Delsarte–Yudin and Cohn–Woo three-point bounds for 7 particles on the sphere S² with the Riesz repulsion 1/r^(3/2)

N = 7 classical particles lie on the unit sphere in ℝ³, and r is the chord between two. The energy E sums 1/r^(3/2) over all 21 pairs, and E₀ is its minimum.

Bounds are rounded outwards (lower ones down, upper ones up). The percentages that pairs and triples leave or close come from the printed bounds.

With t = x·y = 1 − r²/2, a pair has f(t) = 1/(2 − 2t)^(3/4). The zonal polynomials of S² are P₁ = t, P₂ = (3t² − 1)/2, P₃ = (5t³ − 3t)/2, P₄ = (35t⁴ − 30t² + 3)/8, … By the addition theorem, each structure factor S_k = 1 + (2/7) Σ_pairs P_k(t) is a sum of squares. For h = Σ c_k P_k,
E = 24.5 c₀ − 3.5 h(1) + Σ_pairs (f − h) + 3.5 Σ_(k≥1) c_k S_k,
so E₀ ≥ 24.5 c₀ − 3.5 h(1) if h ≤ f and c₁, c₂, … ≥ 0.

Where should h touch f? The uniform moments are ⟨t^j⟩ = 0, 1/3, 0, 1/5, … If S₁ to S_m vanished, a particle's 6 partners would have Σ t^j = 7⟨t^j⟩ − 1 = −1, 4/3, −1, 2/5, … up to j = m. Rule m, the Gauss or Radau quadrature for these sums, puts w partners at each root t of a polynomial. As f's derivatives are nonnegative, its Hermite interpolant there is an h ≤ f. Each has c_k ≥ 0, and proves E₀ ≥ 3.5 Σ w f. The last column is the rule's own 1 + Σ w P_(m+1)(t), which no real configuration can make negative. All entries are calculated from the unrounded t and w.
m | polynomial | t (w) | f(t) | lower bound | S_(m+1)
1 | 6t + 1 | −1/6 (6) | 0.5297 | 11.12 | −1.8
2 | (t + 1)(15t − 1) | −1 (1.31), 1/15 (4.69) | 0.3536, 0.6262 | 11.897 | −0.78
3 | 9t² + 6t − 1 | −0.805 (1.94), 0.138 (4.06) | 0.3819, 0.6647 | 12.0389 | 1.8
At m = 4, the rule has a root outside (−1, 1). Rule 3 has S₅ = 2.7, S₆ = −0.56, S₇ = 0.48, S₈ = 1.3, S₉ = 1.7. Imposing S_k ≥ 0 up to k = 16 gives 12.0446.

For an explicit h of degree 3, round the nodes to −0.8, −0.8, 0.1, 0.1 (doubled where h is tangent). Calculated unrounded and shown to 5 decimals, f's divided differences are
order 0: 0.38262, 0.38262, 0.6435, 0.6435
order 1: 0.15943, 0.28986, 0.53625
order 2: 0.14492, 0.27377
order 3: 0.14316
h = 0.38262 + 0.15943(t + 0.8) + 0.14492(t + 0.8)² + 0.14316(t + 0.8)²(t − 0.1)
= 0.59375 + 0.46002t + 0.35966t² + 0.14316t³
= 0.71364 + 0.54592 P₁ + 0.23978 P₂ + 0.05726 P₃.
Here f − h = (t + 0.8)²(t − 0.1)² f⁽⁴⁾(ξ)/24 ≥ 0, h(1) = 1.5566 and E₀ ≥ 12.036.

Could real particles follow rule 3? Call its shells A, B. The polynomials ℓ_a = Σ ℓ_ak P_k that are 1 on shell a and 0 on the others are 0.1464 − 1.0607 P₁, 0.8536 + 1.0607 P₁. Sums of their products would be uniform averages, so a pair in shell c, at t, would carry 7 Σ ℓ_ak ℓ_bk P_k(t)/n_k − ℓ_a(1)δ_bc − ℓ_b(1)δ_ac triangles with the other sides a and b, where n_k = 1, 3 counts harmonics. The table uses the unrounded t and ℓ.
ab on c | Gram determinant | count
AA on A | −1.985 | −0.134
AB on A | −0.135 | 1.073
BB on A | 0.284 | 2.987
AA on B | −0.135 | 0.513
AB on B | 0.284 | 1.427
BB on B | 0.948 | 1.634
The count is negative for AA on A. The count is positive, although a negative determinant forbids the triangle, for AB on A and AA on B. About one particle, each of its B partners would see others at azimuthal cosines −0.84 (×1.427), 0.121 (×1.634), so (from the unrounded values) their structure factors on S¹ would start 0, 0, 0.63, 1.5, 3.31, −1.58, first negative at k = 6.

For three distinct particles x, y, z let u = x·y, v = x·z, p = y·z − uv and q = (1 − u²)(1 − v²). The zonal polynomials of the azimuths about x become Q₀ = 1, Q₁ = p, Q₂ = 2p² − q, Q₃ = 4p³ − 3pq, Q₄ = 8p⁴ − 8p²q + q², Q₅ = 16p⁵ − 20p³q + 5pq², … Averaged over triples, M_k[i, j] = 5⟨u^i v^j Q_k⟩ + ⟨u^(i+j) (1 − u²)^k⟩ is positive semidefinite, by the same addition theorem, and the Gram determinant requires q ≥ p². A semidefinite program adds this up to total degree D, and interval arithmetic verifies its bound.
D | moments | nearest shells t (w) with w > 0.06, uncertified | lower bound | seconds
6 | 22 | −1 (0.4), −0.75 (1.5), −0.0008 (1.9), 0.23 (2.2) | 12.0828 | 0.2
8 | 40 | −1 (0.2), −0.83 (1.4), −0.24 (1.1), 0.12 (2.2), 0.3 (1.1) | 12.1158 | 0.3
10 | 66 | −1 (0.3), −0.81 (1.2), −0.46 (0.4), −0.04 (1.9), 0.25 (2.2) | 12.12274 | 0.6
12 | 101 | …, −0.83 (1.1), −0.66 (0.4), −0.2 (0.6), 0.03 (1.8), 0.27 (1.8) | 12.12565 | 0.8
14 | 146 | …, −0.73 (0.5), −0.35 (0.2), −0.04 (1.7), 0.18 (1.3), 0.31 (1) | 12.12673 | 10
16 | 203 | …, −0.54 (0.2), −0.14 (0.7), 0.03 (1.7), 0.25 (1.2), 0.32 (0.6) | 12.127548 | 43

The best of 1000 numerical descents has, numerically, the point group D5h and 2 kinds of site (5 + 2). Its pairs lie at t = −1 (×1), −0.809 (×5), 0 (×10), 0.309 (×5), where f = 0.3536, 0.3812, 0.5946, 0.7846 (at the unrounded t). Its verified energy gives 12.127548 ≤ E₀ ≤ 12.128364. Pairs alone leave 0.69% of the upper bound. Triples close 45.6% of that at D = 6, 85.0% at D = 8, 93.3% at D = 10, 96.8% at D = 12, 98.0% at D = 14 and 99.0% at D = 16, leaving 0.0067%.

At D = 8 the gain over pairs (uncertified) falls to 40% without M₁, 58% without M₂ and 83% without M₃. It stays above 95% without any one of q ≥ p², M₀ and M₄. At D = 16, S₁ to S₇ are 0, 0.022, 0.074, 2.0, 1.7, 0.31, 0.63 in the relaxed optimum (where 0 means under 10⁻⁴) and 0, 0.036, 0, 2.1, 1.8, 0.027, 0.81 in the trial. On the trial, the certificate's slack comes from M₀ (42%), penalized triangles (30%), M₂ (22%), M₄ (6%) and smaller terms (under 1%). No pair's slack can exceed the gap, so interval bounds on it show that a ground state has every r in [0.52, 0.57] or [0.91, 2].